The equation of state of the Hubbard model on a chain with four-rings and five sites per cell

Spin-½ electrons move on an infinite one-dimensional lattice with sites A, B, C, D and E in each cell. Each cell's bonds, with the far end's cell offset in brackets, are of two types:
  α: A–C, B–C, E–A(1), E–B(1)
  β: A–D, B–D, D–E, D–C(1)
Coordination numbers are 3 for A, B, C and E, and 4 for D.

  H = −Σ_bonds t T_ij + Σ_sites U d_i,

with T_ij = Σ_σ (c†_iσ c_jσ + h.c.), n_i = n_i↑ + n_i↓ and d_i = n_i↑ n_i↓. Here t = 1 and U = 8. Let e(n) be the ground-state energy per site at n electrons per site. What do bounds on it prove about the chemical potential, the charge gap at n = 4/5 and phase separation?

Bounds are rounded outwards (lower ones down, upper ones up), and the lines' intercepts down. Percentages come from the printed numbers.

Lower bounds come from Anderson's argument. In a symmetry-averaged state equivalent terms have equal means, so one cell of H − μ Σ n_i has the same mean as any cluster operator h with the same total coefficient for each type of term. That mean is at least the lowest level of h over all particle numbers. The equivalent sites are A ~ B ~ C ~ E. The coefficients are optimized on the sites A0 B0 C0 D0, and then on A0 B0 D0 E0 A1 B1 C1 D1, there with T_ij and S_i·S_j allowed on further pairs (S_i the spin at i), in 6 s a point. Sites are named by position, so B1 is site B of cell 1. Upper bounds are from matrix-product states of bond dimension up to 56. The gap between the two is given relative to the energy that the upper bound gains over uncorrelated sites, filled at random so as to minimize just the on-site terms.

At n = 4/5, with sites numbered from 1 as listed, the coefficients on four sites, at μ = 1.21, round to
  h = −4(T_13 + T_23)/2 − 4(T_14 + T_24)/2 + 21.75(d_1 + d_2)/2 + 10.25 d_3 + 8 d_4 − 3.26(n_1 + n_2)/2 − 1.58 n_3 − 1.21 n_4.
With 0, 1, 2, … electrons the lowest levels are about 0.00, −5.52, −9.729, −9.756, −9.755, −3.30, 4.01, 15.27, 27.90. The proved minimum gives e ≥ [−9.7563 + 1.21 × 4]/5 ≥ −0.984.

The table's other lower bounds, including all those on 8 sites, come from separate certificates that are not shown. Unless stated otherwise, what follows uses the better lower bound in each row. Each certificate holds at every density, as a line of slope μ below e(n).
n | lower bound, 4 sites | lower bound, 8 sites | upper bound | uncorrelated sites | gap | the better bound's line
1/5 | −0.648 | −0.613 | −0.585 | 0 | 4.8% | −0.063 − 2.752n
2/5 | −1.131 | −0.979 | −0.944 | 0 | 3.7% | −0.571 − 1.021n
3/5 | −1.222 | −0.945 | −0.892 | 0 | 5.9% | −1.484 + 0.898n
4/5 | −0.984 | −0.753 | −0.700 | 0 | 7.6% | −1.593 + 1.05n
1 | −0.738 | −0.455 | −0.432 | 0 | 5.3% | −4.455 + 4n
6/5 | 0.616 | 0.847 | 0.903 | 1.600 | 8.0% | −7.493 + 6.95n
Exactly, e(0) = 0 and e(2) = 8.

Since e is convex, its slopes on either side of n lie between those of any chords to a lower and a higher density. The best chords give:
  n = 1/5: μ ≥ (−0.613 − 0)/0.2 ≥ −3.07 and μ ≤ (−0.944 + 0.613)/0.2 ≤ −1.65
  n = 2/5: μ ≥ (−0.979 + 0.585)/0.2 ≥ −1.97 and μ ≤ (−0.892 + 0.979)/0.2 ≤ 0.44
  n = 3/5: μ ≥ (−0.945 + 0.944)/0.2 ≥ −0.01 and μ ≤ (−0.700 + 0.945)/0.2 ≤ 1.23
  n = 4/5: μ ≥ (−0.753 + 0.892)/0.2 ≥ 0.69 and μ ≤ (−0.432 + 0.753)/0.2 ≤ 1.61
  n = 1: μ ≥ (−0.455 + 0.700)/0.2 ≥ 1.22 and μ ≤ (0.903 + 0.455)/0.2 ≤ 6.79
  n = 6/5: μ ≥ (0.847 + 0.432)/0.2 ≥ 6.39 and μ ≤ (8 − 0.847)/0.8 ≤ 8.95
The charge gap at n = 4/5, the jump of the slope, is at most 1.61 − 0.69 = 0.92. Chords cannot show that it is positive.

If two densities coexist, e is linear between them. That rules out these pairs, and any that enclose them:
  0 and 2/5: mixed with weights 1/2 and 1/2, they have energy at least −0.490, but e(1/5) ≤ −0.585;
  1/5 and 3/5: mixed with weights 1/2 and 1/2, they have energy at least −0.779, but e(2/5) ≤ −0.944;
  2/5 and 4/5: mixed with weights 1/2 and 1/2, they have energy at least −0.866, but e(3/5) ≤ −0.892;
  4/5 and 6/5: mixed with weights 1/2 and 1/2, they have energy at least 0.047, but e(1) ≤ −0.432;
  1 and 2: mixed with weights 4/5 and 1/5, they have energy at least 1.236, but e(6/5) ≤ 0.903.

At a given μ the density minimizes e − μn. A line a + sn and a trial value Φ of e − μn then require a + (s − μ)n ≤ Φ.
  At μ = −1 the state with n = 2/5 reaches −0.544, so n ≥ (−0.544 + 0.063)/(−2.752 + 1) ≥ 0.27 and n ≤ (−0.544 + 1.484)/(0.898 + 1) ≤ 0.50.
  At μ = 1 the state with n = 4/5 reaches −1.500, so n ≥ (−1.500 + 0.571)/(−1.021 − 1) ≥ 0.45 and n ≤ (−1.500 + 4.455)/(4 − 1) ≤ 0.99.
  At μ = 3 the state with n = 1 reaches −3.432, so n ≥ (−3.432 + 1.593)/(1.05 − 3) ≥ 0.94 and n ≤ (−3.432 + 4.455)/(4 − 3) ≤ 1.03.
  At μ = 5 the state with n = 1 reaches −5.432, so n ≥ (−5.432 + 4.455)/(4 − 5) ≥ 0.97 and n ≤ (−5.432 + 7.493)/(6.95 − 5) ≤ 1.06.